Ising model on the checkerboard lattice, with J₁, J₂, J₂′, J₃, J₅ and J₆

The infinite checkerboard lattice consists of the integer points (x, y) with x + y odd, with metric R² = x² + y². Only symmetries that also keep the grid of points with x and y both even count. Each site has a spin σ = ±1, and H = Σ J σᵢσⱼ, counting each pair once, with couplings labelled by symmetry class.

class | R² | example | pairs per site
1 | 2 | (1,0) to (0,1) | 2
2 | 4 | (−1,0) to (1,0) | 1
2′ | 4 | (0,1) to (2,1) | 1
3 | 8 | (−1,0) to (1,2) | 2
5 | 16 | (−3,0) to (1,0) | 1
6 | 18 | (3,0) to (0,3) | 2

Bound the ground-state energy per site, E₀, for (J₁, J₂, J₂′, J₃, J₅, J₆) = (−12, −1, 6, 3, 1, 1) and (20, −3, −18, 17, 17, −10).

With spatial averages C = ⟨σᵢσⱼ⟩, the energy per site is E = 2J₁C₁ + J₂C₂ + J₂′C₂′ + 2J₃C₃ + J₅C₅ + 2J₆C₆. An inequality that holds in every state of a small cluster can be averaged over all the cluster's symmetry images. That makes it a linear constraint on these moments in any configuration, periodic or not. Below, a, b, c, … are the values on a cluster's sites, in order, and brackets give the classes of their pairs. Each step adds a constraint that the last optimum violates, and minimizes E again. The steps were picked from a wider search, with the final certificate known.

For (−12, −1, 6, 3, 1, 1), E = −24C₁ − C₂ + 6C₂′ + 6C₃ + C₅ + 2C₆. Term by term, E ≥ −40 at the moments (C₁, C₂, C₂′, C₃, C₅, C₆) = (1, 1, −1, −1, −1, −1).
On the straight row a (0,−1), b (1,0), c (2,1) [ab, bc in class 1; ac in 3], ⟨(a−b+c)²⟩ = 3 − 4C₁ + 2C₃ ≥ 1, as the sum is odd, so L₁ = 1 − 2C₁ + C₃ ≥ 0. It was −2 at the last optimum; now linear programming gives E ≥ −28 at (1, 1, −1, 1, −1, −1).
On the right triangle a (1,0), b (0,1), c (2,1) [ab, ac in 1; bc in 2′], (b+c−a)² ≥ 1 gives L₂ = 1 − 2C₁ + C₂′ ≥ 0. It was −2; now E ≥ −16 at (1, 1, 1, 1, −1, −1).
On (−1,0), (1,0), (3,0) [ab, bc in 2; ac in 5], (a−b+c)² ≥ 1 gives L₃ = 1 − 2C₂ + C₅ ≥ 0. It was −2; now E ≥ −15 at (1, 0, 1, 1, −1, −1).
On (0,−1), (1,0), (3,2) [ab in 1; bc in 3; ac in 6], (a−b+c)² ≥ 1 gives L₄ = 1 − C₁ − C₃ + C₆ ≥ 0. It was −2, but (1/3, 0, −1/3, −1/3, −1, −1) still reaches −15.
On (−1,0), (3,0), (1,2) [ac, bc in 3; ab in 5], (a+b+c)² ≥ 1 gives L₅ = 1 + 2C₃ + C₅ ≥ 0. It was −2/3; now E ≥ −44/3 at (1/3, 1/3, −1/3, −1/3, −1/3, −1).
On a (1,0), b (3,0), c (0,3), d (−3,0) [ab in 2; da in 5; bc, cd in 6], one of a = b, b ≠ c, c ≠ d, d ≠ a must fail. Their failure rates obey (1 − C₂)/2 + 2(1 + C₆)/2 + (1 + C₅)/2 ≥ 1, or L₆ = 2 − C₂ + C₅ + 2C₆ ≥ 0. It was −2/3; now E ≥ −14 at (1/2, 0, 0, 0, −1, −1/2).
On a (−1,0), b (1,0), c (0,1), d (2,1), e (1,2) [ac, bc, bd, ce, de in 1; ab in 2; be, cd in 2′; ae in 3; ad in a further class 4, with R² = 10], ⟨(a+b−c−d+e)²⟩ = 5 − 10C₁ + 2C₂ + 4C₂′ + 2C₃ − 2C₄ ≥ 1, so 2 − 5C₁ + C₂ + 2C₂′ + C₃ − C₄ ≥ 0. On a (0,−1), b (3,0), c (2,1), d (3,2), e (0,3) [bc, cd in 1; bd in 2′; ac, ce in 3; ab, de in 4; ae in 5; ad, be in 6], ⟨(a+b−c+d+e)²⟩ = 5 − 4C₁ + 2C₂′ − 4C₃ + 2C₅ + 4C₆ + 4C₄ ≥ 1, so 2 − 2C₁ + C₂′ − 2C₃ + C₅ + 2C₆ + 2C₄ ≥ 0. Adding these two with weights 2 and 1 cancels C₄ and leaves L₇ = 6 − 12C₁ + 2C₂ + 5C₂′ + C₅ + 2C₆ ≥ 0. It was −2, but (2/5, 3/5, −1/5, −1/5, 1/5, −4/5) still reaches −14.
On a (−1,0), b (1,0), c (3,0), d (0,3), e (2,3) [ab, bc in 2; de in 2′; ad, bd, be, ce in 4; ac in 5; ae, cd in 6], ⟨(a−b+c+d+e)²⟩ = 5 − 4C₂ + 2C₂′ + 2C₅ + 4C₆ ≥ 1, so L₈ = 2 − 2C₂ + C₂′ + C₅ + 2C₆ ≥ 0. It was −4/5; now E ≥ −27/2 at (1/2, 1/2, 0, 0, 0, −1/2).
The certificate is E + 27/2 = (25/4)L₁ + (33/8)L₂ + (1/8)L₃ + (1/4)L₄ + (1/4)L₇ + (5/8)L₈, in which no term is negative. From above, a search of periodic cells suggests σ = −1 only at (1,−2), (3,−2), (0,−1), (2,−1), (1,0), (3,0), (0,1), (2,5), with periods (4,0), (0,8) (16-site cell). Per cell 8 of 32, 4 of 16, 8 of 16, 16 of 32, 8 of 16 and 24 of 32 pairs are antiparallel, which matches the optimum, so E₀ = −27/2.
Relative to the ordering energy (a uniformly random configuration’s energy minus this one’s), 27/2, the gap went 196%, 107%, 19%, 11%, 11%, 8.6%, 3.7%, 3.7%, 0, and dropping one constraint reopens it to 93% (L₁), 19% (L₂), 1.2% (L₃), 3.7% (L₄), 3.7% (L₇) or 3.7% (L₈). For general couplings the multipliers are (4J₃ + 2J₆ − 2J₁ − J₂ − 2J₂′ − 2J₅)/4 on L₁, (6J₂′ − 2J₁ − 9J₂ − 4J₃ − 18J₅ − 6J₆)/8 on L₂, (6J₅ − 2J₁ − J₂ − 2J₂′ − 4J₃ − 6J₆)/8 on L₃, (2J₆ − 2J₁ − J₂ − 2J₂′ − 4J₃ − 2J₅)/4 on L₄, (J₂ + 2J₅)/4 on L₇ and (2J₁ − J₂ + 2J₂′ + 4J₃ − 2J₅ + 6J₆)/8 on L₈. Varying J₅ alone, the proof holds for 5/6 ≤ J₅ ≤ 3/2.

For (20, −3, −18, 17, 17, −10), E = 40C₁ − 3C₂ − 18C₂′ + 34C₃ + 17C₅ − 20C₆. With L₁ to L₈, E ≥ −98 at (−1, 1, 1, −1, 1, 1).
On the sites of L₁, (a+b+c)² ≥ 1 gives L₉ = 1 + 2C₁ + C₃ ≥ 0. It was −2; now E ≥ −75 at (−1/2, 0, 1, 0, −1, 1).
On the sites of L₄, (a+b−c)² ≥ 1 gives L₁₀ = 1 + C₁ − C₃ − C₆ ≥ 0. It was −1/2; now E ≥ −208/3 at (−1/3, 1/3, 1, −1/3, −1/3, 1).
On (−1,0), (1,0), (1,2) [ab in 2; bc in 2′; ac in 3], (a−b+c)² ≥ 1 gives L₁₁ = 1 − C₂ − C₂′ + C₃ ≥ 0. It was −2/3; now E ≥ −202/3 at (−1/3, −1/3, 1, −1/3, −1/3, 1).
On a (3,0), b (0,3), c (2,3), d (−1,0) [bc in 2′; da in 5; ab, cd in 6], one of a = b, b = c, c = d, d ≠ a must fail. Their failure rates obey 2(1 − C₆)/2 + (1 − C₂′)/2 + (1 + C₅)/2 ≥ 1, or L₁₂ = 2 − C₂′ + C₅ − 2C₆ ≥ 0. It was −4/3; now E ≥ −55 at (−1/2, 0, 1, 0, −1, 0).
On a (1,0), b (1,−2), c (−2,1), d (0,1) [da in 1; ab, cd in 2′; bc in 6], one of a = b, b = c, c = d, d ≠ a must fail. Their failure rates obey 2(1 − C₂′)/2 + (1 − C₆)/2 + (1 + C₁)/2 ≥ 1, or L₁₃ = 2 + C₁ − 2C₂′ − C₆ ≥ 0. It was −1/2; now E ≥ −262/5 at (−2/5, 1/5, 3/5, −1/5, −3/5, 2/5).
On a (0,−1), b (−1,0), c (1,0), d (3,0), e (0,1), f (2,1), g (1,2), add these lines, whose means follow the arrows:
  2ac + ab + be + df + fg → 6C₁
  −ef − 2cg → −3C₂′
  af + bg + dg → 3C₃
  bd → C₅
  ad − ag → 0, in class 4
Over 2⁷ states the least sum is −5, so L₁₄ = 5 + 6C₁ − 3C₂′ + 3C₃ + C₅ ≥ 0. It was −2/5; now E ≥ −466/9 at (−1/3, 1/9, 5/9, −1/3, −1/3, 5/9).
On (1,0), (0,1), (4,1) [ab in 1; ac in 4; bc in a further class 5′, with R² = 16], (a+b−c)² ≥ 1 gives 1 + C₁ − C₄ − C₅′ ≥ 0. On (1,−2), (0,1), (4,1) [ab in 4; bc in 5′; ac in 6], (a+b−c)² ≥ 1 gives 1 − C₆ + C₄ − C₅′ ≥ 0. On the centred square a (1,−2), b (−1,0), c (1,0), d (3,0), e (1,2) [bc, cd in 2; ac, ce in 2′; ab, ad, be, de in 3; bd in 5; ae in 5′], ⟨(a+b−c+d+e)²⟩ = 5 − 4C₂ − 4C₂′ + 8C₃ + 2C₅ + 2C₅′ ≥ 1, so 2 − 2C₂ − 2C₂′ + 4C₃ + C₅ + C₅′ ≥ 0. Adding these three with weights 1, 1 and 2 cancels C₄ and C₅′ and leaves L₁₅ = 6 + C₁ − 4C₂ − 4C₂′ + 8C₃ + 2C₅ − C₆ ≥ 0. It was −8/9; now E ≥ −460/9 at (−1/3, −1/9, 5/9, −1/3, −1/3, 5/9).
The certificate is E + 460/9 = (38/9)L₅ + (259/18)L₉ + (86/9)L₁₂ + (5/36)L₁₃ + (31/18)L₁₄ + (3/4)L₁₅. Take σ = −1 only at (1,−4), (1,−2), (3,−2), (−2,−1), (1,0), (−4,1), (−2,1), (0,1), (2,1), (4,1), (1,2), (4,3), (−1,4), (1,4), (1,6), (0,7), with periods (6,6), (6,−6) (36-site 3√2×3√2 cell). Per cell 48 of 72, 20 of 36, 8 of 36, 48 of 72, 24 of 36 and 16 of 72 pairs are antiparallel, which matches the optimum, so E₀ = −460/9.
Relative to the ordering energy, 460/9, the gap went 92%, 47%, 36%, 32%, 7.6%, 2.5%, 1.3%, 0, and dropping one constraint reopens it to 13% (L₅), 18% (L₉), 11% (L₁₂), 0.21% (L₁₃), 2.5% (L₁₄) or 1.3% (L₁₅). The simpler choice of σ = −1 only at (1,−2), (3,−2), (−2,−1), (0,−1), (4,−1), (1,0), (3,0), (−2,1), (0,1), (4,1), (1,2), (3,2), (−2,3), (1,4), (3,4), (−2,5), with periods (8,0), (0,8) (32-site 4×4 cell) has moments (−1/2, 1/4, 1/2, 0, −1/2, 1/2), so the certificate's nonzero terms are L₅ = 1/2 and L₁₅ = 1, and it lies (38/9)·(1/2) + (3/4)·1 = 103/36 above the lower bound.

The searches whose results were kept took 0.9 s.